Ising model on the oblique lattice, with J₁, J₂, J₃, J₄, J₇ and h

The infinite oblique lattice consists of the integer points (x, y), with metric R² = 3x² + 2xy + 4y². Each site has a spin σ = ±1, and H = Σ J σᵢσⱼ − Σ h σᵢ, counting each pair once, with couplings labelled by symmetry class.

class | R² | example | pairs per site
1 | 3 | (0,0) to (1,0) | 1
2 | 4 | (0,0) to (0,1) | 1
3 | 5 | (1,0) to (0,1) | 1
4 | 9 | (0,0) to (1,1) | 1
7 | 16 | (0,0) to (0,2) | 1

Bound the ground-state energy per site, E₀, for (J₁, J₂, J₃, J₄, J₇, h) = (4, −2, 1, −1, 1, 7), (3, 1, 2, 1, 2, 1), (5, −3, −3, 2, 1, 1), (−10, 7, 7, −6, 4, 5), (3, 2, 1, 1, 1, 9) and (5, 2, −4, 4, 2, 3).

With spatial averages M = ⟨σ⟩ and C = ⟨σᵢσⱼ⟩, the energy per site is E = J₁C₁ + J₂C₂ + J₃C₃ + J₄C₄ + J₇C₇ − hM. An inequality that holds in every state of a small cluster can be averaged over all the cluster's symmetry images. That makes it a linear constraint on these moments in any configuration, periodic or not. Below, a, b, c, … are the values on a cluster's sites, in order, and brackets give the classes of their pairs. Each step adds a constraint that the last optimum violates, and minimizes E again. The steps were picked from a wider search, with the final certificate known.

For (4, −2, 1, −1, 1, 7), E = −7M + 4C₁ − 2C₂ + C₃ − C₄ + C₇. Term by term, E ≥ −16 at the moments (M, C₁, C₂, C₃, C₄, C₇) = (1, −1, 1, −1, 1, −1).
On the pair a (0,0), b (1,0) [in class 1], L₁ = ⟨(1−a)(1−b)⟩ = 1 − 2M + C₁ ≥ 0. It was −2 at the last optimum; now linear programming gives E ≥ −9 at (0, −1, 1, −1, 1, −1).
On the straight row a (0,0), b (0,1), c (0,2) [ab, bc in class 2; ac in 7], ⟨(a−b+c)²⟩ = 3 − 4C₂ + 2C₇ ≥ 1, as the sum is odd, so L₂ = 1 − 2C₂ + C₇ ≥ 0. It was −2; now E ≥ −7 at (0, −1, 1, −1, 1, 1).
On (0,0), (1,0), (1,1) [ab in 1; bc in 2; ac in 4], (a+b−c)² ≥ 1 gives L₃ = 1 + C₁ − C₂ − C₄ ≥ 0. It was −2; now E ≥ −13/2 at (1/2, 0, 0, −1, 1, −1).
On (0,0), (0,2) [in class 7], L₄ = ⟨(1−a)(1−b)⟩ = 1 − 2M + C₇ ≥ 0. It was −1; now E ≥ −6 at (1, 1, 1, −1, 1, 1).
On (1,0), (0,1) [in class 3], L₅ = ⟨(1−a)(1−b)⟩ = 1 − 2M + C₃ ≥ 0. It was −2, but (0, −1, 0, −1, 0, −1) still reaches −6.
On (0,0), (1,1), (0,2) [bc in 3; ab in 4; ac in 7], (a+b+c)² ≥ 1 gives L₆ = 1 + C₃ + C₄ + C₇ ≥ 0. It was −1; now E ≥ −28/5 at (1/5, −3/5, 1/5, −3/5, 1/5, −3/5).
The certificate is E + 28/5 = (13/5)L₁ + (3/10)L₂ + (7/5)L₃ + (3/10)L₄ + (3/5)L₅ + (2/5)L₆, in which no term is negative. From above, a search of periodic cells suggests σ = −1 only where 2x − y ≡ 0, 1 mod 5 (5-site cell). Per cell 4 of 5, 2 of 5, 4 of 5, 2 of 5 and 4 of 5 pairs are antiparallel, which matches the optimum, so E₀ = −28/5.
Relative to the ordering energy (a uniformly random configuration’s energy minus this one’s), 28/5, the gap went 186%, 61%, 25%, 16%, 7.1%, 7.1%, 0, and dropping one constraint reopens it to 79% (L₁), 7.1% (L₂), 25% (L₃), 2.7% (L₄), 7.1% (L₅) or 7.1% (L₆). For general couplings the multipliers are (3J₁ − J₂ − 2J₃ + 4J₄ − 2J₇ + h)/5 on L₁, (4J₄ + h − 2J₁ − 6J₂ − 2J₃ − 2J₇)/10 on L₂, (2J₁ + J₂ + 2J₃ − 4J₄ + 2J₇ − h)/5 on L₃, (4J₂ + 8J₇ + h − 2J₁ − 2J₃ − 6J₄)/10 on L₄, (3J₃ + h − 2J₁ − J₂ − J₄ − 2J₇)/5 on L₅ and (2J₁ + J₂ + 2J₃ + J₄ + 2J₇ − h)/5 on L₆. Varying J₇ alone, the proof holds for 5/8 ≤ J₇ ≤ 5/2. Below 5/8 the structure is beaten by σ = −1 only where x ≡ 0 mod 2 (2-site cell), with moments (0, −1, 1, −1, −1, 1). Above 5/2 it is beaten by σ = −1 only where 2x + y ≡ 0, 1 mod 4 (4-site cell), with moments (0, −1, 0, 0, 0, −1).

For (3, 1, 2, 1, 2, 1), E = −M + 3C₁ + C₂ + 2C₃ + C₄ + 2C₇. With L₁ to L₆, E ≥ −7 at (0, −1, −1, −1, 1, −1).
On (0,0), (1,0), (0,1) [ab in 1; ac in 2; bc in 3], (a+b+c)² ≥ 1 gives L₇ = 1 + C₁ + C₂ + C₃ ≥ 0. It was −2; now E ≥ −5 at (0, −1, −1, 1, −1, −1).
The certificate is E + 5 = (1/2)L₁ + L₆ + L₇ + (3/2)(1 + C₁) + (1 + C₇). Take σ = −1 only where 2x + y ≡ 0, 1 mod 4 (4-site cell). Per cell 4 of 4, 2 of 4, 2 of 4, 2 of 4 and 4 of 4 pairs are antiparallel, and the moments are (0, −1, 0, 0, 0, −1), so E₀ = −5.
Relative to the ordering energy, 5, the gap went 40%, 0, and dropping one constraint reopens it to 20% (L₆) or 40% (L₇). Dropping just L₁ costs nothing. The simpler choice of σ = −1 only where x ≡ 0 mod 2 (2-site cell) has moments (0, −1, 1, −1, −1, 1), so the certificate's nonzero term is 1 + C₇ = 2, and it lies 2 above the lower bound.

For (5, −3, −3, 2, 1, 1), E = −M + 5C₁ − 3C₂ − 3C₃ + 2C₄ + C₇. With L₁ to L₇, E ≥ −12 at (0, −1, 1, 1, −1, 1).
On the sites of L₇, (a+b−c)² ≥ 1 gives L₈ = 1 + C₁ − C₂ − C₃ ≥ 0. It was −2; now E ≥ −8 at (0, −1, −1, 1, −1, −1).
On the sites of L₃, (a+b+c)² ≥ 1 gives L₉ = 1 + C₁ + C₂ + C₄ ≥ 0. It was −2; now E ≥ −19/3 at (1/3, −1/3, 1/3, 1/3, −1, −1/3).
On (0,0), (1,1) [in class 4], L₁₀ = ⟨(1−a)(1−b)⟩ = 1 − 2M + C₄ ≥ 0. It was −2/3; now E ≥ −31/5 at (1/5, −3/5, 1/5, 1/5, −3/5, −3/5).
The certificate is E + 31/5 = (1/5)L₁ + (1/10)L₄ + (9/10)L₆ + (39/10)L₈ + (9/10)L₉ + (1/5)L₁₀. Take σ = −1 only where 2x + y ≡ 0, 1 mod 5 (5-site cell). Per cell 4 of 5, 2 of 5, 2 of 5, 4 of 5 and 4 of 5 pairs are antiparallel, which matches the optimum, so E₀ = −31/5.
Relative to the ordering energy, 31/5, the gap went 94%, 29%, 2.2%, 0, and dropping one constraint reopens it to 2.2% (L₁), 0.81% (L₄), 94% (L₈), 29% (L₉) or 2.2% (L₁₀). Dropping just L₆ costs nothing. As C₃ = 1/5 + (4/5)L₁ − (3/5)L₄ + (3/5)L₆ − (2/5)L₈ − (2/5)L₉ − (1/5)L₁₀, any configuration within ε of E₀ has 1/5 − 6ε ≤ C₃ ≤ 1/5 + 4ε.

For (−10, 7, 7, −6, 4, 5), E = −5M − 10C₁ + 7C₂ + 7C₃ − 6C₄ + 4C₇. With L₁ to L₁₀, E ≥ −34 at (0, 1, −1, −1, 1, −1).
On the sites of L₃, (b+c−a)² ≥ 1 gives L₁₁ = 1 − C₁ + C₂ − C₄ ≥ 0. It was −2; now E ≥ −18 at (0, 1, 1/3, −1, 1/3, −1/3).
On the sites of L₇, (b+c−a)² ≥ 1 gives L₁₂ = 1 − C₁ − C₂ + C₃ ≥ 0. It was −4/3; now E ≥ −17 at (0, 0, 0, −1, 1, −1).
The certificate is E + 17 = (3/2)L₄ + L₅ + (5/2)L₆ + (17/2)L₁₁ + (3/2)L₁₂ + 2(1 + C₃). Take σ = −1 only where x − y ≡ 0, 1 mod 4 (4-site cell). Per cell 2 of 4, 2 of 4, 4 of 4, 0 of 4 and 4 of 4 pairs are antiparallel, which matches the optimum, so E₀ = −17.
Relative to the ordering energy, 17, the gap went 100%, 5.9%, 0, and dropping one constraint reopens it to 5.9% (L₅), 29% (L₆), 100% (L₁₁) or 5.9% (L₁₂). Dropping just L₄ costs nothing. For general couplings the multipliers are (J₁ − J₂ − 2J₄ + 2J₇)/2 on L₄, (J₂ + 2J₄ + h − J₁ − 2J₇)/2 on L₅, (J₂ + 2J₄ − J₁)/2 on L₆, (J₂ − J₁)/2 on L₁₁, (−J₁ − J₂)/2 on L₁₂ and (3J₁ − J₂ + 2J₃ − 4J₄ + 2J₇ − h)/2 on (1 + C₃). Varying h alone, the proof holds for 3 ≤ h ≤ 9. Above 9 the structure is beaten by σ = −1 only where y ≡ 0 mod 3 (3-site cell), with moments (1/3, 1, −1/3, −1/3, −1/3, −1/3).

For (3, 2, 1, 1, 1, 9), E = −9M + 3C₁ + 2C₂ + C₃ + C₄ + C₇. With L₁ to L₁₂, E ≥ −13/2 at (1/2, 0, −1, 0, 0, 0).
On (0,0), (0,1) [in class 2], L₁₃ = ⟨(1−a)(1−b)⟩ = 1 − 2M + C₂ ≥ 0. It was −1; now E ≥ −17/3 at (1/3, −1/3, −1/3, −1/3, −1/3, −1/3).
On the parallelogram a (0,0), b (1,0), c (0,1), d (1,1) [ab, cd in 1; ac, bd in 2; bc in 3; ad in 4], ⟨(a+b+c+d−1)²⟩ = 5 − 8M + 4C₁ + 4C₂ + 2C₃ + 2C₄ ≥ 1, so L₁₄ = 2 − 4M + 2C₁ + 2C₂ + C₃ + C₄ ≥ 0. It was −4/3; now E ≥ −9/2 at (1/2, 0, 0, 0, 0, 0).
The certificate is E + 9/2 = (5/4)L₁ + L₄ + (1/8)L₅ + (1/8)L₁₀ + (1/4)L₁₃ + (7/8)L₁₄. Take σ = −1 only where 2x + y ≡ 0 mod 4 (4-site cell). Per cell 2 of 4, 2 of 4, 2 of 4, 2 of 4 and 2 of 4 pairs are antiparallel, which matches the optimum, so E₀ = −9/2.
Relative to the ordering energy, 9/2, the gap went 44%, 26%, 0, and dropping one constraint reopens it to 19% (L₁), 22% (L₄), 2.2% (L₅), 3.7% (L₁₀), 3.7% (L₁₃) or 26% (L₁₄). As C₂ = −(1/2)L₁ − (1/4)L₅ − (1/4)L₁₀ + (1/2)L₁₃ + (1/4)L₁₄, any configuration within ε of E₀ has −2ε ≤ C₂ ≤ 2ε.

For (5, 2, −4, 4, 2, 3), E = −3M + 5C₁ + 2C₂ − 4C₃ + 4C₄ + 2C₇. With L₁ to L₁₄, E ≥ −10 at (0, 0, 0, 1, −1, −1).
The certificate is E + 10 = (1/2)L₂ + (3/2)L₄ + L₈ + 4L₉ + 3(1 − C₃). Take σ = −1 only where x + y ≡ 0, 1 mod 4 (4-site cell). Per cell 2 of 4, 2 of 4, 0 of 4, 4 of 4 and 4 of 4 pairs are antiparallel, which matches the optimum, so E₀ = −10.
Relative to the ordering energy, 10, dropping one constraint reopens the gap to 6.7% (L₄), 10% (L₈) or 55% (L₉). Dropping just L₂ costs nothing. The simpler choice of σ = −1 only where x + y ≡ 0 mod 3 (3-site cell) has moments (1/3, −1/3, −1/3, 1, −1/3, −1/3), so the certificate's nonzero term is L₂ = 4/3, and it lies (1/2)·(4/3) = 2/3 above the lower bound.

The searches whose results were kept took 0.4 s.